Making a bootstrap see the offset charge of a Cooper-pair box with Josephson energy −2 cos φ − 0.25 cos 2φ − cos 4φ

An island has H = 4(n − g)² + V in units of e²/2C, with V = −2 cos φ − 0.25 cos 2φ − cos 4φ and offset charge g = 0.25. The phase has period 2π, and n = −i d/dφ counts Cooper pairs, with no cut-off. Bound the ground energy E₀.

Bounds, including those on the charging energy, ε and the shift, are rounded outwards (lower ones down, upper ones up). Gaps and percentages come from the printed numbers.

The charging energy is 4n² − 2n + 0.25. With u = exp(iφ), n − g has the same commutators as n, so squares alone can't prove more than the ground energy at g = 0. But charges are integers, which makes P = n(n − 1) nonnegative.

Subtracting
  0.7n(n − 1)
leaves the charging energy 3.3n² − 1.3n + 0.25, which is at least 0.1219 for all real n. Its offset can only raise the energy, so E₀ ≥ 0.1219 + min ε, where ε is the local energy of any exp F under 3.3n² + V. Take
  F = 0.49 cos φ + 0.02 cos 4φ
  ∂F = −0.49 sin φ − 0.08 sin 4φ
  ε = −0.406725 − 0.383 cos φ + 0.146165 cos 2φ − 0.12936 cos 3φ + 0.056 cos 4φ + 0.12936 cos 5φ + 0.01056 cos 8φ
A sum of squares proves ε ≥ −0.82, so E₀ ≥ −0.6981. On the charge states −1, 0, 1, 2,
  H = [6.25, −1, −0.125, 0; −1, 0.25, −1, −0.125; −0.125, −1, 2.25, −1; 0, −0.125, −1, 12.25],
and the vector (0.16, 1, 0.41, 0.04) gives E₀ ≤ −0.327.

Level L imposes ⟨O†O⟩ ≥ 0 on products of up to L of V's exponentials, or up to L − 1 and one charge, and ⟨O†PO⟩ ≥ 0 on products of up to L − 1. The duals are checked exactly. The gap is the distance to the best upper bound, relative to the shift E₀(g) − E₀(0) ≈ 0.144.

L | free moments | lower bound without P | with P | gap | seconds
1 | 12 | −0.63 | −0.60 | 1.8 | 0.02
2 | 35 | −0.48465 | −0.34122 | 0.0040 | 0.08
3 | 59 | −0.48458744 | −0.34064587 | 5.1×10⁻⁶ | 0.3

A trial state with |n| ≤ 30 gives E₀ ≤ −0.34064514. At g = 0, the last bound without P and a similar trial state put E₀(0) in [−0.48458744, −0.48458743], so the shift lies in [0.14394156, 0.14394230]. At level 2 the heaviest term with P is about 1.6 O†PO, with O ≈ 1 − 0.1u − 0.2u⁻¹, rounded to tenths and without any smaller terms.

kept at level 2 (selected cases) | lower bound | part of the full gain
no P | −0.4847 | 0%
only ⟨P⟩ ≥ 0 | −0.4478 | 25.7%
everything | −0.3413 | 100%

The last optimum without P has ⟨n⟩ = g and ⟨n(n − 1)⟩ = −0.082, which no integer charge allows.

As the offset varies:

g | E₀, from level 2 and a trial state
0.1 | [−0.45973, −0.45946]
0.2 | [−0.38916, −0.38870]
0.3 | [−0.28915, −0.28845]
0.4 | [−0.1939, −0.1926]
0.5 | [−0.1529, −0.1511]